Ground-state bootstrap of a triangle of quartic oscillators with a tail

On the whole of ℝ⁴, with ħ = 1, H = ½(p_x² + p_y² + p_z² + p_w²) + V and
  V = 0.5(x² + y² + z² + w²) + (x⁴ + y⁴ + z⁴ + w⁴) − 0.5(xy + xz) + [(y² − z²)² + (z² − w²)²].
Bound the ground energy E₀ on both sides.

Bounds, including derived ones, are rounded outwards (lower ones down, upper ones up). Widths and growth factors come from the printed numbers.

Expanded, V = x⁴ + 2y⁴ − 2y²z² + 3z⁴ − 2z²w² + 2w⁴ + 0.5x² − 0.5xy − 0.5xz + 0.5y² + 0.5z² + 0.5w². The ground state is invariant under w → −w and (x, y, z) → (−x, −y, −z). The partial derivatives of V are
  V_x = 4x³ + x − 0.5y − 0.5z
  V_y = 8y³ − 4yz² − 0.5x + y
  V_z = −4y²z + 12z³ − 4zw² − 0.5x + z
  V_w = −4z²w + 8w³ + w
Stationarity, ⟨[H, O]⟩ = 0, gives
  O = xp_x: ⟨p_x²⟩ = 4⟨x⁴⟩ + ⟨x²⟩ − 0.5⟨xy⟩ − 0.5⟨xz⟩
  O = yp_y: ⟨p_y²⟩ = 8⟨y⁴⟩ − 4⟨y²z²⟩ − 0.5⟨xy⟩ + ⟨y²⟩
  O = zp_z: ⟨p_z²⟩ = −4⟨y²z²⟩ + 12⟨z⁴⟩ − 4⟨z²w²⟩ − 0.5⟨xz⟩ + ⟨z²⟩
  O = wp_w: ⟨p_w²⟩ = −4⟨z²w²⟩ + 8⟨w⁴⟩ + ⟨w²⟩
  O = xp_y − yp_x: −4⟨x³y⟩ + 8⟨xy³⟩ − 4⟨xyz²⟩ − 0.5⟨x²⟩ + 0.5⟨y²⟩ + 0.5⟨yz⟩ = 0
  O = xp_z − zp_x: −4⟨x³z⟩ − 4⟨xy²z⟩ + 12⟨xz³⟩ − 4⟨xzw²⟩ − 0.5⟨x²⟩ + 0.5⟨yz⟩ + 0.5⟨z²⟩ = 0
So E₀ = ⟨ε⟩, with ε = 3x⁴ + 6y⁴ − 6y²z² + 9z⁴ − 6z²w² + 6w⁴ + x² − xy − xz + y² + z² + w².

Every state has ⟨O†O⟩ ≥ 0, and the ground state also has ⟨O†[H, O]⟩ ≥ 0, as O cannot lower its energy. For O = ∂_x + W, with a polynomial W, these are ⟨P⟩ ≥ 0 and ⟨N⟩ ≥ 0, where
  P = xV_x + W² − W_x, N = ½V_xx − 2WV_x + 0.5|∇W|², and likewise in the other variables.

From below:
  O = ∂_x + 1.5x − 0.2y − 0.2z: P₁ = 4x⁴ + 3.25x² − 1.1xy − 1.1xz + 0.04y² + 0.08yz + 0.04z² − 1.5
  O = ∂_y − 0.2x + 1.5y: P₂ = 8y⁴ − 4y²z² + 0.04x² − 1.1xy + 3.25y² − 1.5
  O = ∂_z − 0.2x + 1.5z: P₃ = −4y²z² + 12z⁴ − 4z²w² + 0.04x² − 1.1xz + 3.25z² − 1.5
  O = ∂_w + 1.5w: P₄ = −4z²w² + 8w⁴ + 3.25w² − 1.5
  ε − 0.5P₁ − 0.5P₂ − 0.5P₃ − 0.5P₄ = x⁴ + 2y⁴ − 2y²z² + 3z⁴ − 2z²w² + 2w⁴ − 0.665x² + 0.1xy + 0.1xz − 0.645y² − 0.04yz − 0.645z² − 0.625w² + 3
This equals 2.47 + vᵀGv, where the positive pivots of G's Gaussian elimination show that it is a sum of squares:
  v = (w², z², yz, y², xz, xy, x², 1), G = [2, −1, 0, 0, 0, 0, 0, −0.3125; −1, 3, 0, −1.1, 0, −0.06, −0.08, −0.3225; 0, 0, 0.2, 0, 0.06, 0.06, 0.02, −0.02; 0, −1.1, 0, 2, −0.06, 0, −0.08, −0.3225; 0, 0, 0.06, −0.06, 0.16, −0.02, 0, 0.05; 0, −0.06, 0.06, 0, −0.02, 0.16, 0, 0.05; 0, −0.08, 0.02, −0.08, 0, 0, 1, −0.3325; −0.3125, −0.3225, −0.02, −0.3225, 0.05, 0.05, −0.3325, 0.53], pivots ≈ 2.0, 2.5, 0.20, 1.5, 0.14, 0.13, 0.98, 0.030
Hence E₀ ≥ 2.47.

From above:
  O = ∂_x + 2.6x: N₅ = −20.8x⁴ + 0.8x² + 2.6xy + 2.6xz + 3.88
  O = ∂_y + 3.5y: N₆ = −56y⁴ + 28y²z² + 3.5xy + 5y² − 2z² + 6.625
  O = ∂_z + 4.2z: N₇ = 33.6y²z² − 100.8z⁴ + 33.6z²w² + 4.2xz − 2y² + 9.6z² − 2w² + 9.32
  O = ∂_w + 3.5w: N₈ = 28z²w² − 56w⁴ − 2z² + 5w² + 6.625
  −ε − 0.2N₅ − 0.16N₆ − 0.13N₇ − 0.16N₈ = 1.16x⁴ + 2.96y⁴ − 2.848y²z² + 4.104z⁴ − 2.848z²w² + 2.96w⁴ − 1.16x² − 0.08xy − 0.066xz − 1.54y² − 1.608z² − 1.54w² − 4.1076
This equals −5.8 + vᵀGv:
  v = (w², z², y², xz, xy, x², 1), G = [2.96, −1.424, 0, 0, 0, 0, −0.77; −1.424, 4.104, −1.424, 0, 0, −0.04, −0.804; 0, −1.424, 2.96, 0, 0, −0.04, −0.77; 0, 0, 0, 0.08, 0, 0, −0.033; 0, 0, 0, 0, 0.08, 0, −0.04; 0, −0.04, −0.04, 0, 0, 1.16, −0.58; −0.77, −0.804, −0.77, −0.033, −0.04, −0.58, 1.6924], pivots ≈ 3.0, 3.4, 2.4, 0.080, 0.080, 1.2, 0.049
Hence E₀ ≤ 5.8.

Give weight 1 to x, y, z and w and weight 2 to each momentum. Both conditions, for all O up to a total weight, and stationarity, for products of two such O, form a semidefinite program in the moments. Its least and greatest ⟨H⟩ bound E₀, and its duals are checked exactly. The width between the bounds is relative to the zero-point energy, E₀ − min V ≈ 3.58.

constraints | free moments | lower | upper | width | seconds
⟨V⟩ with position moments only | 29 | −0.0001 | none | — | 0.05
weight 2, without ⟨O†[H, O]⟩ ≥ 0 | 26 | 2.59 | none | — | 0.07
weight 2 (19 operators) | 26 | 2.59 | 5.68 | 0.86 | 0.1
weight 3 (55 operators) | 88 | 3.571 | 3.71 | 0.039 | 1
weight 4 (140 operators) | 228 | 3.58218 | 3.5848 | 7.3×10⁻⁴ | 23

Trial states give E₀ ≤ 3.595 (Hartree product) and E₀ ≤ 3.58232 (15 oscillator states a variable). The bootstrap's upper bound passes the first at weight 4.

With constraints left out at weight 3, each bound's distance from the opposite end of the best interval, [3.58218, 3.58232], grows by the factor in brackets:

restriction | lower | upper
momenta appear in no product | 3.557 (×2.2) | 5.63 (×16)
no O above weight 2 mixes variables | 3.511 (×6.3) | 3.77 (×1.5)
no O above weight 2 mixes three variables | 3.571 (×1.0) | 3.71 (×1.0)
⟨O†[H, O]⟩ ≥ 0 only to weight 2, stationarity kept | 2.59 (×88) | 5.68 (×16)
no O of weight 3 acts on w | 3.31 (×24) | 4.09 (×4.0)

The same constraints bound other means. The further columns are uncertified.

mean of | certified at weight 3 | a loose optimum at weight 2, without ⟨O†[H, O]⟩ ≥ 0 | Hartree product state
x² | [0.251, 0.263] | 0.3379 | 0.26
y² | [0.216, 0.235] | 0.33 | 0.23
z² | [0.199, 0.223] | 0.33 | 0.21
w² | [0.216, 0.234] | 0.33 | 0.23
xy | [0.008, 0.021] | 0.037 | 0 within 10⁻⁴
z²w² | [0.046, 0.064] | 0.11 | 0.047
y²w² | [0.046, 0.066] | 0.11 | 0.051
x⁴ | [0.1836, 0.1916] | 0.1142 | 0.18
p_x² | [0.982, 1.006] | 0.76 | 0.99

The loose optimum has ⟨x⁴⟩/⟨x²⟩² = 1.00, as if |x| took a single value, while the true ratio is in [2.65, 3.05]. O = x + 0.34y + 0.23z − 0.1x³ − 0.01x²y has zero mean, ⟨O[H, O]⟩ ≤ 0.5164 and ⟨O²⟩ ≥ 0.2624, so E₁ − E₀ ≤ 1.968 (diagonalization gives 1.859). The harmonic approximation min V + ½Σω, with min V ≈ 0 and ω ≈ 0.54, 1, 1, 1.31, gives 1.925, which is provably too low.